Two bosons and an impurity in a one-dimensional trap

Two identical bosons A of mass 3 and an atom B of mass 1 move on a continuous line, each in a harmonic trap with ħ = ω = 1. Pairs repel by gδ(x − x′), with g(AA) = 0 and g(AB) = 0.5. E is the third level of odd parity of the internal motion, without the centre of mass's ½.

Bounds are rounded outwards (lower ones down, upper ones up). Gaps come from the printed numbers.

In mass-scaled coordinates this is a plane oscillator, where a pair of reduced mass μ makes a δ line of strength γ = g√μ: 0.5√(3/4) = 0.43301 for AB. Each ordering fills a wedge of angle φ, with cos²φ = (3/2) × (3/4)/3² = 1/8 (69.295°) for AAB and cos²φ = (3/4) × (3/4)/1² = 9/16 (41.410°) for ABA. Free levels are 2, 4, 4, 6, 6, 6, 8, 8, …, and hard cores on all three pairs give 1 + 360°/69.295° in AAB, so 4 ≤ E ≤ 6.196.

In the free states with (3, 0) and (1, 2) quanta along and across AA, √π V = 2 × 0.43301 × [[0.1455, −0.1302], [−0.1302, 0.4521]] ≈ [[0.126, −0.113], [−0.113, 0.392]], with eigenvalues 0.084 and 0.434, so first order estimates 4 + 0.434/√π = 4.245.

Weinstein weakens each line by letting it act on only n Hermite modes. With G their free resolvent, each negative eigenvalue of 1/γ + G(ε) is a level lifted above ε. Take ε = 4.12 and the mode x exp(−x²/2), which leaves 2.62 for the motion across. On one line G = Γ(−1.06)/2Γ(−0.56) = −2.2708. Between lines whose directions differ by θ, √π G = Σⱼ C(2j, j) 4⁻ʲ cos²ʲ⁻¹θ (cos²θ − 2j sin²θ)/(2j + 2 − ε):
AB and the other AB, θ = 180° − 41.410°: −√(9/16) × [−1/2.12 + (5/32)/0.12 − (513/2048)/1.88 − 0.204/3.88 − 0.143/5.88 + …], so the whole series gives G = −0.2521.
On the normalized sum of the AB modes, 1/γ + G = 2.3094 − 2.2708 − 0.2521 ≈ −0.21. Of three free levels under 4.12, two can stay, so E ≥ 4.12. At 4.17, 0.648 lifts zero of three, too few.

Rayleigh–Ritz with polynomials in each wedge's polar coordinates gives upper bounds. Gaps are relative to the shift from 4, about 0.205.
n | trial functions | lower | upper | gap | time
1 | hard cores | 4.12 | 6.20 | 1015% | 30 ms
2 | 12 | 4.20 | 4.35 | 73% | 30 ms
4 | 40 | 4.204621 | 4.204649 | 0.014% | 30 ms
8 | 84 | 4.20462200 | 4.20462207 | 3.4×10⁻⁵% | 50 ms
So 4.20462200 ≤ E ≤ 4.20462207.

The same methods enclose the other low levels of this symmetry.
level | free | bounds (lower at n = 8) | all cores hard
lowest | 2 | [2.050530, 2.050532] | 1 + 180°/69.295° ≈ 3.598 in AAB
second | 4 | [4.040831, 4.040833] | 3 + 180°/69.295° ≈ 5.598 in AAB
fourth | 6 | [6.035273, 6.035276] | 5 + 180°/69.295° ≈ 7.598 in AAB
fifth | 6 | [6.164390, 6.164391] | 3 + 360°/69.295° ≈ 8.195 in AAB
sixth | 6 | [6.254537, 6.254538] | 1 + 540°/69.295° ≈ 8.793 in AAB

Scaling all couplings:
g(AB) | lower at n = 16 | upper
0.05 | 4.0239956 | 4.0239957
0.25 | 4.1117020 | 4.1117021
1 | 4.3462964 | 4.3462965
5 | 4.7095864 | 4.7095866